Critical couplings of the tail 1/r⁶ + 1/r⁸ outside a hard core in two dimensions, from Birman–Schwinger traces

In the continuum in two dimensions, H = −∇² − g v(r) (ħ = 1, mass ½), with v(r) = 1/r⁶ + 1/r⁸ outside a hard core at r = 1, where the wavefunction vanishes. Bound states with |m| = 1 appear at couplings g₁ < g₂ < …. Bound the first two from the sums Tₙ = Σⱼ gⱼ⁻ⁿ, then repeat for |m| = 2 and for |m| = 3.

Bounds are rounded outwards (lower ones down, upper ones up). Percentages come from the printed numbers.

At zero energy the decaying radial function is f/r, with f″ − f′/r = −g v f and f(∞) = 1. It fits the core when the Jost function D(g) = f(1) vanishes. In f = Σ(−g)ⁿfₙ, with f₀ = 1, the step from v fₙ to fₙ₊₁ turns r^(−p) into r^(2−p)/((p − 2)p). With D = Σ(−g)ⁿdₙ:

v f₀ = 1/r⁶ + 1/r⁸
f₁ = 1/(24r⁴) + 1/(48r⁶)
d₁ = 1/24 + 1/48 = 1/16 = 0.0625
v f₁ = 1/(24r¹⁰) + 1/(16r¹²) + 1/(48r¹⁴)
f₂ = 1/(1920r⁸) + 1/(1920r¹⁰) + 1/(8064r¹²)
d₂ = 1/1920 + 1/1920 + 1/8064 = 47/40320 ≈ 0.001165675
v f₂ = 1/(1920r¹⁴) + 1/(960r¹⁶) + 13/(20160r¹⁸) + 1/(8064r²⁰)
f₃ = 1/(322560r¹²) + 1/(215040r¹⁴) + 13/(5806080r¹⁶) + 1/(2903040r¹⁸)
d₃ = 1/322560 + 1/215040 + 13/5806080 + 1/2903040 = 1/96768 ≈ 0.00001033399
d₄ = 19/355829760, d₅ ≈ 1.805074×10⁻¹⁰, d₆ ≈ 4.301560×10⁻¹³

Decimals are shown rounded, and later steps use unrounded values. D is the determinant Π(1 − g/gⱼ) of a positive kernel, so T₁ = d₁, T₂ = d₁T₁ − 2d₂, and so on by Newton's identities:

T₂ = 1/256 − 47/20160 = 127/80640 ≈ 0.001574901
T₃ = 127/1290240 − 47/645120 + 1/32256 = 73/1290240 ≈ 0.00005657862
T₄ = 73/20643840 − 5969/3251404800 + 1/1548288 − 19/88957440 ≈ 2.132631×10⁻⁶
T₅ ≈ 8.117748×10⁻⁸, T₆ ≈ 3.096928×10⁻⁹

Positivity means Tₙ^(−1/n) < g₁ < Tₙ₋₁/Tₙ. By Bonferroni's inequalities, the first zero of D cut off at order n is a lower bound for odd n and an upper one for even n. A validated node count gives 26.193581 < g₁ < 26.193582, and brackets give each printed bound's relative error, from the middle of that interval.

n | Tₙ^(−1/n) | Tₙ₋₁/Tₙ | zero at order n
1 | 16.0 (39%) | none | 16.0 (39%)
2 | 25.19 (3.8%) | 39.7 (52%) | none
3 | 26.04 (0.59%) | 27.9 (6.5%) | 25.19 (3.8%)
4 | 26.168 (0.098%) | 26.53 (1.3%) | 26.31 (0.44%)
5 | 26.1886 (0.019%) | 26.272 (0.30%) | 26.1867 (0.026%)
6 | 26.1925 (0.0041%) | 26.213 (0.074%) | 26.19391 (0.0013%)

Four traces also define a 2×2 Ritz problem, (T₁ − gT₂)(T₃ − gT₄) = (T₂ − gT₃)², or g² − 280.4561g + 6702.012 = 0. Its roots G₁ ≈ 26.378 and G₂ ≈ 254.08 give g₁ ≤ 26.38, 1.8 times closer than T₃/T₄, and g₂ ≤ 255. Taking G₂⁻⁴ ≈ 2.40×10⁻¹⁰ out of T₄ raises that trace's bound from 26.16803 to g₁ ≥ 26.16876, which removes 2.9% of its error. Taking G₁⁻² ≈ 0.0014372 out of T₂ gives g₂ ≥ 85, which is 20% below the node count's g₂ ≈ 105.86.

For |m| = 2, the divisor is (p − 2)(p + 2):
v f₀ = 1/r⁶ + 1/r⁸
f₁ = 1/(32r⁴) + 1/(60r⁶)
d₁ = 1/32 + 1/60 = 23/480 ≈ 0.04791667
v f₁ = 1/(32r¹⁰) + 23/(480r¹²) + 1/(60r¹⁴)
f₂ = 1/(3072r⁸) + 23/(67200r¹⁰) + 1/(11520r¹²)
d₂ = 1/3072 + 23/67200 + 1/11520 = 1217/1612800 ≈ 0.0007545883
d₃ ≈ 5.905394×10⁻⁶, d₄ ≈ 2.763895×10⁻⁸
T₂ = 529/230400 − 1217/806400 = 141/179200 ≈ 0.0007868304
T₃ = 1081/28672000 − 27991/774144000 + 2112091/119218176000 = 30617/1589575680 ≈ 0.00001926112
T₄ ≈ 9.2292843×10⁻⁷ − 5.9373298×10⁻⁷ + 2.8296681×10⁻⁷ − 1.1055579×10⁻⁷ ≈ 5.016065×10⁻⁷
Then g² − 374.8665g + 12825.82 = 0, so 37.577 ≤ g₁ ≤ 38.09 and, from T₂, 101 ≤ g₂ ≤ 337.

For |m| = 3, the divisor is (p − 2)(p + 4):
v f₀ = 1/r⁶ + 1/r⁸
f₁ = 1/(40r⁴) + 1/(72r⁶)
d₁ = 1/40 + 1/72 = 7/180 ≈ 0.03888889
v f₁ = 1/(40r¹⁰) + 7/(180r¹²) + 1/(72r¹⁴)
f₂ = 1/(4480r⁸) + 7/(28800r¹⁰) + 1/(15552r¹²)
d₂ = 1/4480 + 7/28800 + 1/15552 = 361/680400 ≈ 0.0005305703
d₃ ≈ 3.720663×10⁻⁶, d₄ ≈ 1.593008×10⁻⁸
T₂ = 49/32400 − 361/340200 = 307/680400 ≈ 0.0004512052
T₃ = 307/17496000 − 361/17496000 + 6736729/603542016000 ≈ 8.075569×10⁻⁶
T₄ ≈ 3.140499×10⁻⁷ − 2.393960×10⁻⁷ + 1.446924×10⁻⁷ − 6.372033×10⁻⁸ ≈ 1.556260×10⁻⁷
Then g² − 481.2502g + 22073.21 = 0, so 50.35 ≤ g₁ ≤ 51.35 and, from T₂, 117 ≤ g₂ ≤ 430.

In these two cases node counts give g₁ ≈ 37.646 and 50.498, and g₂ ≈ 129.92 and 155.29, so g₂/g₁ goes from 4.04 to 3.45 and 3.08. Bargmann's 1/T₁ now falls short of g₁ by 45% and 49%, and T₂^(−1/2) by 5.3% and 6.8%. Since 51.35 < 85, the first |m| = 3 level binds before the second |m| = 1 level.